Frustrating spins 1/2 on an offset stack of two triangles

All 6 sites have spin s = 1/2. H = Σ J Sᵢ·Sⱼ over 9 bonds:
J = 3 on 1–3, 4–6
J = 2 on 2–3, 2–4, 3–5, 4–5
J = x on 1–2, 3–4, 5–6
As x rises from 0, bound the first point x* at which the ground state's total spin changes.

Bounds are rounded outwards (lower ones down, upper ones up), and the intercepts and slopes of the states' lines are rounded up. Percentages come from the printed bounds.

Write H = A + xB. For x ≤ 0, Lieb–Mattis applies to the sublattices {1,2,5,6} and {3,4}, of spins 4×1/2 = 2 and 2×1/2 = 1, so S = 1. Let E be the lowest energy with S = 1, and F that of the other 3 sectors. Certified diagonalization (<0.1 s) gives, at x = 0:
S | multiplets | energy ≥ | slope ⟨B⟩ ≤
0 | 5 | −4.501 | −0.523
1 | 9 | −5.906 | 0.587
2 | 5 | −1.803 | 0.736
3 | 1 | 3.499 | 0.751

Split B into solvable pieces:
  S₁·S₂ ≥ −(1/2)×(1/2 + 1) = −0.75; likewise S₅·S₆
  S₃·S₄ ≥ −(1/2)×(1/2 + 1) = −0.75
So B ≥ −2×0.75 − 0.75 = −2.25. By Weyl, F ≥ −4.501 − 2.25x while E's state at x = 0 gives E ≤ −5.905 + 0.587x, so x* ≥ 1.404/2.837 ≥ 0.494.

E and F are concave, so they lie above their chords and below their states' lines ⟨A⟩ + x⟨B⟩. The spin holds while one of E's lines is under F's chords, and has changed once one of F's lines is under E's chords. A coarse scan first finds the spin changed at x = 2, so start there.
x = 2: E ≥ −5.132 with line −5.116 − 0.007x, and F ≥ −6.194 (S = 0) with line −3.563 − 1.315x.
  −5.905 + 0.587x minus F's chord is −1.404 at 0 and 1.463 at 2, so x* ≥ 2×1.404/2.867 ≥ 0.97.
  −3.563 − 1.315x minus E's chord is 2.343 at 0 and −1.061 at 2, so x* ≤ 2×2.343/3.404 ≤ 1.38.
x = 1.2: E ≥ −5.301 with line −5.755 + 0.38x, and F ≥ −5.316 (S = 0) with line −4.244 − 0.892x.
  −5.755 + 0.38x minus F's chord is −1.254 at 0 and 0.017 at 1.2, so x* ≥ 1.2×1.254/1.271 ≥ 1.1839.
  −4.244 − 0.892x minus E's chord is 1.662 at 0 and −0.0134 at 1.2, so x* ≤ 1.2×1.662/1.6754 ≤ 1.1905.
x = 1.187: E ≥ −5.3054 with line −5.7603 + 0.3834x, and F ≥ −5.3044 (S = 0) with line −4.2518 − 0.8866x.
  [0, 1.187] is safe: at worst, at 1.187, −5.3052 < −5.3044.
  −5.7603 + 0.3834x minus F's chord is −0.0008042 at 1.187 and 0.01578 at 1.2, so x* ≥ 1.187 + 0.013×0.0008042/0.0165842 ≥ 1.1876.
  −4.2518 − 0.8866x minus E's chord is 0.0012058 at 1.187 and −0.01472 at 1.2, so x* ≤ 1.187 + 0.013×0.0012058/0.0159258 ≤ 1.1880.

So 1.1876 ≤ x* ≤ 1.1880. The width is 0.034% of the lower end, and Weyl's bound reached 42% of that end. To first order in x, S = 0 would cross at (−4.501 + 5.906)/(0.587 + 0.523) ≈ 1.27. Classical spins start to cant near 0.946. Further diagonalization finds a ground state with S = 0 at x = 1.2, 2, 3, 4, 6, 10 and 20.